Free energy of the Ising ferromagnet on the square-centred square–octagon lattice with two types of bond

The infinite square-centred square–octagon lattice has sites A to E in each cell (x,y). With a bare letter meaning cell 0, the bonds of type 1 are the translates of A–C, A–E(0,−1), B–C, B–D(−1,0), C–D and C–E; those of type 2 are the translates of A–B, A–D, B–E and D–E. Each site has a spin + or −, and δᵢⱼ is 1 for equal spins and 0 otherwise. The Boltzmann weight has a factor (5/3)^δᵢⱼ for each bond of type 1 and (4/3)^δᵢⱼ for each bond of type 2. Up to a shift of the energy's zero, that is H = −ΣJσᵢσⱼ with βJ₁ = 0.255 and βJ₂ = 0.144. Z sums these weights on a box of N sites with free boundaries. Bound p = lim (ln Z)/N, which is −βf per site.

Bounds are rounded outwards (lower ones down, upper ones up). Gaps and percentages come from the printed numbers.

The best product state found is uniform. By Gibbs–Bogoliubov, p is at least any state's entropy plus its mean log weight, here ln 2 + (3/5) ln(5/3) + (2/5) ln(4/3), so p ≥ 1.1147.

Order the sites by y, then x, then letter, and write the weight as a product of one factor W per site, which depends on that site and on a few earlier ones, its shield. Summing over the last site turns its W into a number R(shield), and so on backwards, so each site multiplies Z by between min R and max R. Moving a positive factor from some sites in one W to their translates in another leaves p unchanged, and can make R more even. Each site is numbered 0, and its shield 1, 2, … is the first k of its list, but always includes those before the semicolon, with which it interacts.
A: E(0,−1); D(−1,0), E(1,−1), E(−1,0), E(2,−1), E(3,−1), E(−2,0), E(4,−1), E(−3,0), E(5,−1)
B: A, D(−1,0); E(1,−1), E(−1,0), E(2,−1), E(−2,0), E(3,−1), E(−3,0), E(4,−1), E(−4,0)
C: B, A; E(1,−1), E(−1,0), E(2,−1), E(−2,0), E(3,−1), E(−3,0), E(4,−1), E(−4,0)
D: C, A; B, E(1,−1), E(2,−1), E(−1,0), E(3,−1), E(−2,0), E(4,−1), E(−3,0)
E: D, C, B; E(−1,0), E(−2,0), E(1,−1), E(2,−1), E(−3,0), E(3,−1), E(−4,0)
Shield states are listed up to reversing all spins.

With nothing moved, only the sites that interact with site 0 matter.
A: W = (5/3)^δ₀₁, and R = 5/3 + 1 = 8/3 always.
B: W = (5/3)^δ₀₂ · (4/3)^δ₀₁, so R(++) = 20/9 + 1 = 29/9, R(+−) = 4/3 + 5/3 = 3.
C: W = (5/3)^(δ₀₁ + δ₀₂), so R(++) = 25/9 + 1 = 34/9, R(+−) = 2×5/3 = 10/3.
D: W = (5/3)^δ₀₁ · (4/3)^δ₀₂, so R(++) = 20/9 + 1 = 29/9, R(+−) = 5/3 + 4/3 = 3.
E: W = (5/3)^δ₀₂ · (4/3)^(δ₀₁ + δ₀₃), so R(+++) = 80/27 + 1 = 107/27, R(++−) = R(+−−) = 20/9 + 4/3 = 32/9, R(+−+) = 16/9 + 5/3 = 31/9.
Hence 8/3 × 3 × 10/3 × 3 × 31/9 ≤ e^(5p) ≤ 8/3 × 29/9 × 34/9 × 29/9 × 107/27, and 1.123 ≤ p ≤ 1.206.

At k = 1, move factors from 1,2 of C to 0,1 of B; 1,2 of D to 0,2 of C; 2,3 of E to 0,1 of C and 1,2 of E to 0,1 of D.
A: W = (5/3)^δ₀₁, and R = 5/3 + 1 = 8/3 always.
B: W = (5/3)^δ₀₂ · (4/3)^δ₀₁ · (13/11)^δ₀₁, so R(++) = 260/99 + 1 = 359/99, R(+−) = 52/33 + 5/3 = 107/33.
C: W = (5/3)^(δ₀₁ + δ₀₂) · (11/13)^δ₁₂ · (13/12)^δ₀₂ · (14/13)^δ₀₁, so R(++) = 1925/702 + 11/13 = 2519/702, R(+−) = 70/39 + 65/36 = 1685/468.
D: W = (5/3)^δ₀₁ · (4/3)^δ₀₂ · (12/13)^δ₁₂ · (14/13)^δ₀₁, so R(++) = 1120/507 + 12/13 = 1588/507, R(+−) = 70/39 + 4/3 = 122/39.
E: W = (5/3)^δ₀₂ · (4/3)^(δ₀₁ + δ₀₃) · (13/14)^(δ₁₂ + δ₂₃), so R(+++) = 2.555 + 0.862 = 3.417, R(++−) = R(+−−) = 2.0635 + 1.2381 ≈ 3.302, R(+−+) = 1.77778 + 1.66667 ≈ 3.444.
Hence, rounding outwards, 8/3 × 107/33 × 2519/702 × 122/39 × 3.301 ≤ e^(5p) ≤ 8/3 × 359/99 × 1685/468 × 1588/507 × 3.445, and 1.153 ≤ p ≤ 1.186.

At k = 2, move factors from 1,2 of B to 0,2 of A; 1,2 of C to 0,1 of B; 1,2 of D to 0,2 of C; 2,3 of E to 0,1 of C and 1,2 of E to 0,1 of D.
A: W = (5/3)^δ₀₁ · (19/17)^δ₀₂, so R(++) = 95/51 + 1 = 146/51, R(+−) = 5/3 + 19/17 = 142/51.
B: W = (5/3)^δ₀₂ · (4/3)^δ₀₁ · (17/19)^δ₁₂ · (20/17)^δ₀₁, so R(++) = 400/171 + 17/19 = 553/171, R(+−) = 80/51 + 5/3 = 55/17.
C: W = (5/3)^(δ₀₁ + δ₀₂) · (17/20)^δ₁₂ · (13/12)^δ₀₂ · (15/14)^δ₀₁, so R(++) = 2.741 + 0.850 = 3.591, R(+−) = 1.7857 + 1.8056 ≈ 3.591.
D: W = (5/3)^δ₀₁ · (4/3)^δ₀₂ · (12/13)^δ₁₂ · (15/14)^δ₀₁, so R(++) = 200/91 + 12/13 = 284/91, R(+−) = 25/14 + 4/3 = 131/42.
E: W = (5/3)^δ₀₂ · (4/3)^(δ₀₁ + δ₀₃) · (14/15)^(δ₁₂ + δ₂₃), so R(+++) = 2.581 + 0.871 = 3.452, R(++−) = R(+−−) = 2.0741 + 1.2444 ≈ 3.319, R(+−+) = 1.77778 + 1.66667 ≈ 3.444.
Hence, rounding outwards, 142/51 × 553/171 × 3.590 × 131/42 × 3.318 ≤ e^(5p) ≤ 146/51 × 55/17 × 3.592 × 284/91 × 3.453, and 1.162 ≤ p ≤ 1.177.

Next, arbitrary moved factors are optimized for each side separately, the lower one by a local search. The upper bound is then the Markov entropy decomposition, which replaces the entropy per site by that of a site given its shield. Gaps are relative to Δ = p − 1.1147, the gain over uniformly random states, which is 0.0552 at the midpoint of the best bounds.
k | shield states | p ≥ | p ≤ | gap/Δ | time
1 | 11 | 1.156 | 1.184 | 51% | 0.06 s
2 | 12 | 1.165 | 1.177 | 22% | 0.06 s
3 | 20 | 1.1671 | 1.1728 | 10% | 0.06 s
4 | 40 | 1.16983 | 1.17005 | 0.40% | 0.07 s
6 | 160 | 1.1699357 | 1.1699440 | 0.015% | 0.1 s
8 | 640 | 1.16993971 | 1.16994002 | 0.00056% | 0.5 s
10 | 2,560 | 1.169939856 | 1.169939869 | 2.4×10⁻⁵% | 9 s

The Bethe approximation, 1.1617, lies 15% of Δ below the best lower bound. At k = 6, the upper bound is 1.206 with nothing moved, no better with one-site factors, 1.1699471 with pairs, no better with triples and 1.1699440 with four-site factors, as with all factors.

The local distribution that attains the k = 10 upper bound has, uncertified, ⟨δᵢⱼ⟩ = 0.650 on type 1 and ⟨δᵢⱼ⟩ = 0.613 on type 2, against 0.500 and 0.500 in the product state. With the weight (4/3)^(δᵢⱼ) changed to w^(δᵢⱼ), w = 2000/1503 gives p ≤ 1.168961063 and w = 167/125 gives p ≤ 1.170919596. As p is convex in ln w, with slope (4/5)⟨δᵢⱼ⟩ on type 2, chords to p ≥ 1.169939856 prove 0.61235 ≤ ⟨δᵢⱼ⟩ ≤ 0.61295, averaged over bonds of type 2.